# Second-order perturbation theory made rigorous with dressed annihilators: one C–H σ bond and one C–O σ bond of methanediol with its C–O3–H7 angle at 80°

Methanediol (CH₄O₂, SMILES OCO, with its heavy atoms numbered from the left), with its C–O3–H7 angle set to 80°. Bond lengths in Å: C–O3 1.39; C–H5 1.10. We keep 4 electrons in 4 localized RHF/6-31G orbitals, and freeze the other 22. Filled in the mean field: 1 = σ(C–O3), 2 = σ(C–H5). Empty: 3 = σ*(C–O3), 4 = σ*(C–H5).

H = Σ h_pq E_pq + ½ Σ (pq|rs) (E_pq E_rs − δ_qr E_ps), where E_pq = a†_p↑ a_q↑ + a†_p↓ a_q↓. It is defined by these rounded integrals, in units of 5 millihartree, with h_pq = h_qp and (pq|rs) = (qp|rs) = (rs|pq). Any others are zero.
h11 = −519, h22 = −443, h33 = −304, h44 = −264, h12 = −30, h13 = −15, h14 = −7, h23 = −15, h24 = −35, h34 = −6
(11|11) = 160, (11|22) = 81, (11|33) = 137, (11|44) = 81, (22|22) = 140, (22|33) = 88, (22|44) = 128, (33|33) = 130, (33|44) = 89, (44|44) = 127
(12|12) = 3, (13|13) = 36, (14|14) = 3, (23|23) = 5, (24|24) = 32, (34|34) = 5
(11|12) = 4, (11|13) = −17, (11|14) = −1, (11|23) = 8, (11|24) = 18, (11|34) = 4, (22|12) = 3, (22|13) = 18, (22|14) = 5, (22|23) = 1, (22|24) = 2, (22|34) = 3, (33|12) = 3, (33|13) = −4, (33|14) = −1, (33|23) = 5, (33|24) = 22, (33|34) = 2, (44|12) = 2, (44|13) = 18, (44|14) = 4, (44|24) = −1, (44|34) = 1
(12|13) = 2, (12|14) = 2, (12|23) = 3, (12|24) = 2, (12|34) = 3, (13|14) = 2, (13|23) = −1, (13|24) = 8, (13|34) = −2, (14|23) = 3, (14|24) = −1, (14|34) = 3, (23|24) = 1, (23|34) = 4, (24|34) = −2

Proved bounds are rounded outwards, and the gaps between them come from the printed numbers. Means, estimates and other approximate numbers below are rounded one at a time, so a list of them can miss its exact total in the last digit, and one that shows as zero may just be small.

The aim is to bound the lowest energy E of 4 electrons from below. The plan, which follows Hastings, is to square operators that annihilate the ground state to first order in the repulsion. Write E12 for E_pq with p = 1 and q = 2, n1 = E11, T12 = E12 + E21, a1 = a_1↑ and |A|² = A†A.

## Normal order about the mean field

The mean-field determinant Φ = |2200⟩ has the energy −1306, which is worked out below. Let i and j run over its filled orbitals and a and b over its empty ones, and count holes and excited electrons by x1 = 2 − n1, x2 = 2 − n2, x3 = n3 and x4 = n4. Then
H = −1306 + F + V + V† + W,
where V = ½ Σ (ia|jb) E_ai E_bj excites two electrons:
V = 18 E31² + 2 E31E41 − E31E32 + 8 E31E42 + 1.5 E41² + 3 E41E32 − E41E42 + 2.5 E32² + E32E42 + 16 E42²
W is the rest of the repulsion, written with operators X_pq (p ≤ q) that give zero on Φ: the de-excitations E_ia, the T_ij and T_ab, and δn_p, which is n_p less its value in Φ. It is Σ (pq|rs) X_pq† X_rs, with a factor ½ on each term in which neither X is a de-excitation. That leaves a one-electron operator F. It is the Fock operator, measured from Φ,
200 x1 + 144 x2 + 105 x3 + 119 x4 − 23 T12 + T13 + T24 + 5 T34
less the self-repulsion that W gives to a single hole or excited electron, which is ½ Σ_k (ik|kj) or ½ Σ_c (ac|cb), summed over the orbitals on its own side:
F = 118.5 x1 + 72.5 x2 + 37.5 x3 + 53 x4 − 19.5 T12 + T13 + T24 + 3.5 T34

## A trial state

H is small enough to diagonalize numerically, so we use the ground state and its energy to choose a short trial state, allowing up to seven configurations and 26 determinants in all. For an upper bound, mix these configurations, where |↑↓20⟩ means a†_1↑ a†_2↓ a†_3↑ a†_3↓ acting on the vacuum, and so on:
φ1 = |2200⟩
φ2 = |0220⟩
φ3 = |2002⟩
φ4 = |↑↑↓↓⟩ + |↑↓↑↓⟩ − 2|↑↓↓↑⟩ − 2|↓↑↑↓⟩ + |↓↑↓↑⟩ + |↓↓↑↑⟩
φ5 = |0022⟩
φ6 = |2020⟩
φ7 = |↑↓20⟩ − |↓↑20⟩
The determinant |2200⟩ has the energy −2·519 − 2·443 + 160 + 140 + 4·81 − 2·3 = −1306. By the Slater–Condon rules, the lower triangle of ⟨φi|H + 1306|φj⟩ is
φ1: 0
φ2: 36, 424
φ3: 32, 0, 345
φ4: −48, −30, −30, 4920
φ5: 0, 32, 36, −48, 773
φ6: 5, 3, 5, 18, 3, 426
φ7: 2, −40, 0, 6, −2, −38, 718
Take ψ = 100 φ1 − 8 φ2 − 9 φ3 + φ4 + φ5 − φ6 − φ7. Then ⟨ψ|H + 1306|ψ⟩ = −65146 and ⟨ψ|ψ⟩ = 10161, so E ≤ −1306 − 65146/10161 ≤ −1312.41.

For comparison, second-order perturbation theory lowers the energy by Σ (ia|jb)(2 (ia|jb) − (ib|ja))/(ε_a + ε_b − ε_i − ε_j). With the diagonal of the Fock matrix as ε, and one term for each set of orbitals, that is 1296/610 + 8/624 + 2/554 + 196/568 + 9/638 + 2/582 + 25/498 + 2/512 + 1024/526 ≈ 4.50. It is an estimate, and not a bound in either direction.

## Dropping the rest of the repulsion

W gives zero on Φ, so dropping it costs nothing at first order. But it has to be nonnegative, and the factor ½, or the rounding of the integrals, can spoil that. Here |E23|² has the coefficient 5, T34² has 2.5 and each of their cross terms 4, whose square is more than the product. Add a little of some |X|², and pay for that out of F, using |E_ia|² ≤ x_i + x_a, δn_p² ≤ 2 x_p, and T_pq² ≤ 2 x_p + 2 x_q for two filled or two empty orbitals. Where W has some to spare, it can give to F instead, because an integer q has q² ≥ ±q. We tune these amounts numerically for the best bound, together with the weights of the squares in the next section.

Since the δn add up to zero, δn4 can be eliminated, and an exact Cholesky factorization of the coefficients then shows that
W + 0.6 δn3² + 3.7 δn4² + 0.2 T12² + 0.9|E13|² + 2.7|E14|² + 3.4|E23|² + 0.8 T34² − 7 δn2² ≥ 0.
The terms after W are at most 4 x1 − 3.2 x2 + 7.1 x3 + 11.7 x4, which comes out of F.

## Dressing the annihilators

To first order the ground state is (1 − ½ Σ t_iajb E_ai E_bj) Φ, for some amplitudes t. To that order it is annihilated by a_a + θ_a and by a_i† + θ_i, where
θ_a = Σ t_iajb a_i E_bj (summed over i, j, b) and θ_i = −Σ t_iajb a_a† E_bj (summed over a, j, b).
Square each of these with a weight w_p, and add its partner w_p |θ_p†|², and the same for spin down. The squares contain w_p x_p, which comes out of F. Their cross terms add up to exactly V + V† if
t_iajb = (ia|jb)/(w_i + w_a + w_j + w_b).
What remains is the anticommutator w_p (θ†θ + θθ†), in which the partner has cancelled the terms with six fermion operators. To bound it, expand θ = Σ c_m m, where each m is a different product of three operators that create holes or excited electrons. Each m†m + mm† is at most 1. If m and m′ have no factor in common, m† anticommutes with m′. If they share one or two factors, their cross terms are at most ½ |c c′| or |c c′| times the number of holes and excited electrons in the spin orbitals that they don't share.

The constants add up to the second-order formula with w_a in place of ε_a and −w_i in place of ε_i, so the weights should be as large as F allows. Its coefficients of x, after paying for W, are (114.5, 75.7, 30.4, 41.3). There are as many holes as excited electrons, so a chemical potential can move any amount from one side to the other. Only the sums w_i + w_a matter, and the tightest limit is about w2 + w3 ≤ 106.1. It can be worth exceeding a limit, but then the leftover one-electron operator goes negative, and that is paid for below. To avoid that, some must also be kept back for the cross terms, and a term b T_pq between two filled or two empty orbitals needs the amounts kept back from them to have a product of about b² or more. We alternate between tuning and adjusting what is kept back for the cross terms, and stop after three adjustments. Tuning the weights numerically, together with the changes to W, gives
w1 = 72, w2 = 38, w3 = 38, w4 = 49
The second-order formula then gives 1296/220 + 8/231 + 2/186 + 196/197 + 9/242 + 2/208 + 25/152 + 2/163 + 1024/174 ≈ 13.04.
With Σ for the sum over the two spins, and rounding up,
θ1 = −(36/220) a3†E31 − (2/231) a3†E41 + (1/186) a3†E32 − (8/197) a3†E42 − (2/231) a4†E31 − (3/242) a4†E41 − (3/197) a4†E32 + (1/208) a4†E42
72 Σ (θ1†θ1 + θ1θ1†) ≤ 4.28 + 0.64 x1 + 0.76 x2 + 1.04 x3 + 1.08 x4
θ2 = (1/186) a3†E31 − (3/197) a3†E41 − (5/152) a3†E32 − (1/163) a3†E42 − (8/197) a4†E31 + (1/208) a4†E41 − (1/163) a4†E32 − (32/174) a4†E42
38 Σ (θ2†θ2 + θ2θ2†) ≤ 2.86 + 0.46 x1 + 0.4 x2 + 0.77 x3 + 0.75 x4
θ3 = (36/220) a1E31 + (2/231) a1E41 − (1/186) a1E32 + (8/197) a1E42 − (1/186) a2E31 + (3/197) a2E41 + (5/152) a2E32 + (1/163) a2E42
38 Σ (θ3†θ3 + θ3θ3†) ≤ 2.33 + 0.68 x1 + 0.71 x2 + 0.39 x3 + 0.46 x4
θ4 = (2/231) a1E31 + (3/242) a1E41 + (3/197) a1E32 − (1/208) a1E42 + (8/197) a2E31 − (1/208) a2E41 + (1/163) a2E32 + (32/174) a2E42
49 Σ (θ4†θ4 + θ4θ4†) ≤ 3.6 + 0.74 x1 + 0.71 x2 + 0.57 x3 + 0.48 x4

Subtracting all this leaves the one-electron operator
39.98 x1 + 35.12 x2 − 10.37 x3 − 10.47 x4 − 19.5 T12 + T13 + T24 + 3.5 T34
It is zero in Φ. Filling the lowest eigenvectors of its matrix, with their eigenvalues bounded in exact arithmetic, shows that it is never below −0.52. Hence
E ≥ −1306 − 4.28 − 2.86 − 2.33 − 3.6 − 0.52 = −1319.59

The lower bound is at most 7.18 below the upper bound. Evaluating each nonnegative part in ψ shows where that slack lies.

| part | slack |
| --- | --- |
| the squares of the dressed operators | 3.48 |
| their partners | 0.10 |
| the bounds on the anticommutators | 0.21 |
| the dropped W, and the bounds on the terms added to it | 2.08 |
| the leftover one-electron operator | 1.30 |
| rounding of the total and of the rows above | 0.01 |

We also tried keeping parts of |E13|² and |E24|² back from W and dressing them too, but tuning showed that little or nothing is worth keeping, so we stay with the simpler proof. For such a try we roughly estimate each de-excitation's gain, and take up to four, in the order of their orbitals, from those whose estimates are over 8% of the largest.

## Result

So −1319.59 ≤ E ≤ −1312.41 is proved for this Hamiltonian. The window is 7.18 wide (about 36 millihartree), against the 6.41 by which the upper bound lies below the mean-field determinant. Diagonalizing in floating point gives E ≈ −1312.52, which isn't part of the proof.

# The same method for one C–H σ bond and one C–O σ bond of methanediol with its C–O3–H7 angle at 140°

Methanediol (CH₄O₂, SMILES OCO, with its heavy atoms numbered from the left), with its C–O3–H7 angle set to 140°. Bond lengths in Å: C–O3 1.39; C–H5 1.10. We keep 4 electrons in 4 localized RHF/6-31G orbitals, and freeze the other 22. Filled in the mean field: 1 = σ(C–O3), 2 = σ(C–H5). Empty: 3 = σ*(C–O3), 4 = σ*(C–H5).

H = Σ h_pq E_pq + ½ Σ (pq|rs) (E_pq E_rs − δ_qr E_ps), where E_pq = a†_p↑ a_q↑ + a†_p↓ a_q↓. It is defined by these rounded integrals, in units of 5 millihartree, with h_pq = h_qp and (pq|rs) = (qp|rs) = (rs|pq). Any others are zero.
h11 = −509, h22 = −437, h33 = −300, h44 = −258, h12 = −30, h13 = −9, h14 = −8, h23 = −15, h24 = −35, h34 = −9
(11|11) = 161, (11|22) = 78, (11|33) = 137, (11|44) = 79, (22|22) = 141, (22|33) = 90, (22|44) = 128, (33|33) = 133, (33|44) = 90, (44|44) = 126
(12|12) = 2, (13|13) = 35, (14|14) = 2, (23|23) = 5, (24|24) = 32, (34|34) = 5
(11|12) = 4, (11|13) = −20, (11|23) = 8, (11|24) = 18, (11|34) = 4, (22|12) = 3, (22|13) = 16, (22|14) = 5, (22|23) = 1, (22|24) = 2, (22|34) = 3, (33|12) = 3, (33|13) = −3, (33|23) = 5, (33|24) = 23, (33|34) = 2, (44|12) = 2, (44|13) = 16, (44|14) = 4, (44|24) = −1, (44|34) = 2
(12|13) = 2, (12|14) = 2, (12|23) = 3, (12|24) = 2, (12|34) = 3, (13|14) = 2, (13|23) = −1, (13|24) = 7, (13|34) = −2, (14|23) = 3, (14|24) = −1, (14|34) = 3, (23|24) = 2, (23|34) = 4, (24|34) = −1

The aim is to bound the lowest energy E of 4 electrons from below.

## Normal order about the mean field

The mean-field determinant Φ = |2200⟩ has the energy −1282, which is worked out below. Let i and j run over its filled orbitals and a and b over its empty ones, and count holes and excited electrons by x1 = 2 − n1, x2 = 2 − n2, x3 = n3 and x4 = n4. Then
H = −1282 + F + V + V† + W,
where V = ½ Σ (ia|jb) E_ai E_bj excites two electrons:
V = 17.5 E31² + 2 E31E41 − E31E32 + 7 E31E42 + E41² + 3 E41E32 − E41E42 + 2.5 E32² + 2 E32E42 + 16 E42²
W is the rest of the repulsion, written with operators X_pq (p ≤ q) that give zero on Φ: the de-excitations E_ia, the T_ij and T_ab, and δn_p, which is n_p less its value in Φ. That leaves a one-electron operator F. It is the Fock operator, measured from Φ,
194 x1 + 142 x2 + 114 x3 + 122 x4 − 23 T12 + T24 + T34
less the self-repulsion that W gives to a single hole or excited electron, which is ½ Σ_k (ik|kj) or ½ Σ_c (ac|cb), summed over the orbitals on its own side:
F = 112.5 x1 + 70.5 x2 + 45 x3 + 56.5 x4 − 19.5 T12 + T24 − T34

## A trial state

H is small enough to diagonalize numerically, so we use the ground state and its energy to choose a short trial state, allowing up to seven configurations and 26 determinants in all. For an upper bound, mix these configurations, where |↑↓20⟩ means a†_1↑ a†_2↓ a†_3↑ a†_3↓ acting on the vacuum, and so on:
φ1 = |2200⟩
φ2 = |2002⟩
φ3 = |0220⟩
φ4 = |↑↑↓↓⟩ + |↑↓↑↓⟩ − 2|↑↓↓↑⟩ − 2|↓↑↑↓⟩ + |↓↑↓↑⟩ + |↓↓↑↑⟩
φ5 = |0022⟩
φ6 = |2020⟩
φ7 = |↑↓20⟩ − |↓↑20⟩
The determinant |2200⟩ has the energy −2·509 − 2·437 + 161 + 141 + 4·78 − 2·2 = −1282. By the Slater–Condon rules, the lower triangle of ⟨φi|H + 1282|φj⟩ is
φ1: 0
φ2: 32, 347
φ3: 35, 0, 432
φ4: −42, −24, −24, 4920
φ5: 0, 35, 32, −42, 775
φ6: 5, 5, 2, 18, 2, 436
φ7: 2, 0, −40, −12, −2, −38, 726
Take ψ = 500 φ1 − 45 φ2 − 40 φ3 + 4 φ4 + 4 φ5 − 5 φ6 − 4 φ7. Then ⟨ψ|H + 1282|ψ⟩ = −1552975 and ⟨ψ|ψ⟩ = 253890, so E ≤ −1282 − 1552975/253890 ≤ −1288.11.

For comparison, second-order perturbation theory lowers the energy by Σ (ia|jb)(2 (ia|jb) − (ib|ja))/(ε_a + ε_b − ε_i − ε_j). With the diagonal of the Fock matrix as ε, and one term for each set of orbitals, that is 1225/616 + 8/624 + 2/564 + 148/572 + 4/632 + 2/580 + 25/512 + 8/520 + 1024/528 ≈ 4.28.

## Dropping the rest of the repulsion

W gives zero on Φ, so dropping it costs nothing at first order. But it has to be nonnegative, and the factor ½, or the rounding of the integrals, can spoil that. Here |E14|² has the coefficient 2, T34² has 2.5 and each of their cross terms 3, whose square is more than the product. Add a little of some |X|², and pay for that out of F, using |E_ia|² ≤ x_i + x_a, δn_p² ≤ 2 x_p, and T_pq² ≤ 2 x_p + 2 x_q for two filled or two empty orbitals. Where W has some to spare, it can give to F instead, because an integer q has q² ≥ ±q.

Since the δn add up to zero, δn4 can be eliminated, and an exact Cholesky factorization of the coefficients then shows that
W + 2.9 δn1² + 2.6 δn4² + 0.8 T12² + 1.9|E14|² + 3.1|E23|² + 1.7 T34² − 5.7 δn2² − 1.4 δn3² ≥ 0.
The terms after W are at most 9.3 x1 − x2 + 5.1 x3 + 10.5 x4, which comes out of F.

## Dressing the annihilators

The constants add up to the second-order formula with w_a in place of ε_a and −w_i in place of ε_i, so the weights should be as large as F allows. Its coefficients of x, after paying for W, are (103.2, 71.5, 39.9, 46). Only the sums w_i + w_a matter, and the tightest limit is about w2 + w3 ≤ 111.4. It can be worth exceeding a limit, but then the leftover one-electron operator goes negative, and that is paid for below. Tuning the weights numerically, together with the changes to W, gives
w1 = 72, w2 = 43, w3 = 43, w4 = 46
The second-order formula then gives 1225/230 + 8/233 + 2/201 + 148/204 + 4/236 + 2/207 + 25/172 + 8/175 + 1024/178 ≈ 12.07.
With Σ for the sum over the two spins, and rounding up,
θ1 = −(35/230) a3†E31 − (2/233) a3†E41 + (1/201) a3†E32 − (7/204) a3†E42 − (2/233) a4†E31 − (2/236) a4†E41 − (3/204) a4†E32 + (1/207) a4†E42
72 Σ (θ1†θ1 + θ1θ1†) ≤ 3.63 + 0.51 x1 + 0.59 x2 + 0.82 x3 + 0.84 x4
θ2 = (1/201) a3†E31 − (3/204) a3†E41 − (5/172) a3†E32 − (2/175) a3†E42 − (7/204) a4†E31 + (1/207) a4†E41 − (2/175) a4†E32 − (32/178) a4†E42
43 Σ (θ2†θ2 + θ2θ2†) ≤ 3.04 + 0.44 x1 + 0.4 x2 + 0.84 x3 + 0.82 x4
θ3 = (35/230) a1E31 + (2/233) a1E41 − (1/201) a1E32 + (7/204) a1E42 − (1/201) a2E31 + (3/204) a2E41 + (5/172) a2E32 + (2/175) a2E42
43 Σ (θ3†θ3 + θ3θ3†) ≤ 2.24 + 0.64 x1 + 0.66 x2 + 0.36 x3 + 0.42 x4
θ4 = (2/233) a1E31 + (2/236) a1E41 + (3/204) a1E32 − (1/207) a1E42 + (7/204) a2E31 − (1/207) a2E41 + (2/175) a2E32 + (32/178) a2E42
46 Σ (θ4†θ4 + θ4θ4†) ≤ 3.17 + 0.58 x1 + 0.56 x2 + 0.48 x3 + 0.42 x4

Subtracting all this leaves the one-electron operator
29.03 x1 + 26.29 x2 − 5.6 x3 − 2.5 x4 − 19.5 T12 + T24 − T34
It is zero in Φ. Filling the lowest eigenvectors of its matrix, with their eigenvalues bounded in exact arithmetic, shows that it is never below −0.23. Hence
E ≥ −1282 − 3.63 − 3.04 − 2.24 − 3.17 − 0.23 = −1294.31

The lower bound is at most 6.20 below the upper bound.

| part | slack |
| --- | --- |
| the squares of the dressed operators | 2.99 |
| their partners | 0.09 |
| the bounds on the anticommutators | 0.16 |
| the dropped W, and the bounds on the terms added to it | 2.05 |
| the leftover one-electron operator | 0.90 |
| rounding of the total and of the rows above | 0.01 |

We also tried keeping parts of |E13|² and |E24|² back from W and dressing them too, but that raised the bound by only about 0.28, so we stay with the simpler proof.

## Result

So −1294.31 ≤ E ≤ −1288.11 is proved for this Hamiltonian. The window is 6.20 wide (about 31 millihartree), against the 6.11 by which the upper bound lies below the mean-field determinant. Diagonalizing in floating point gives E ≈ −1288.24, which isn't part of the proof.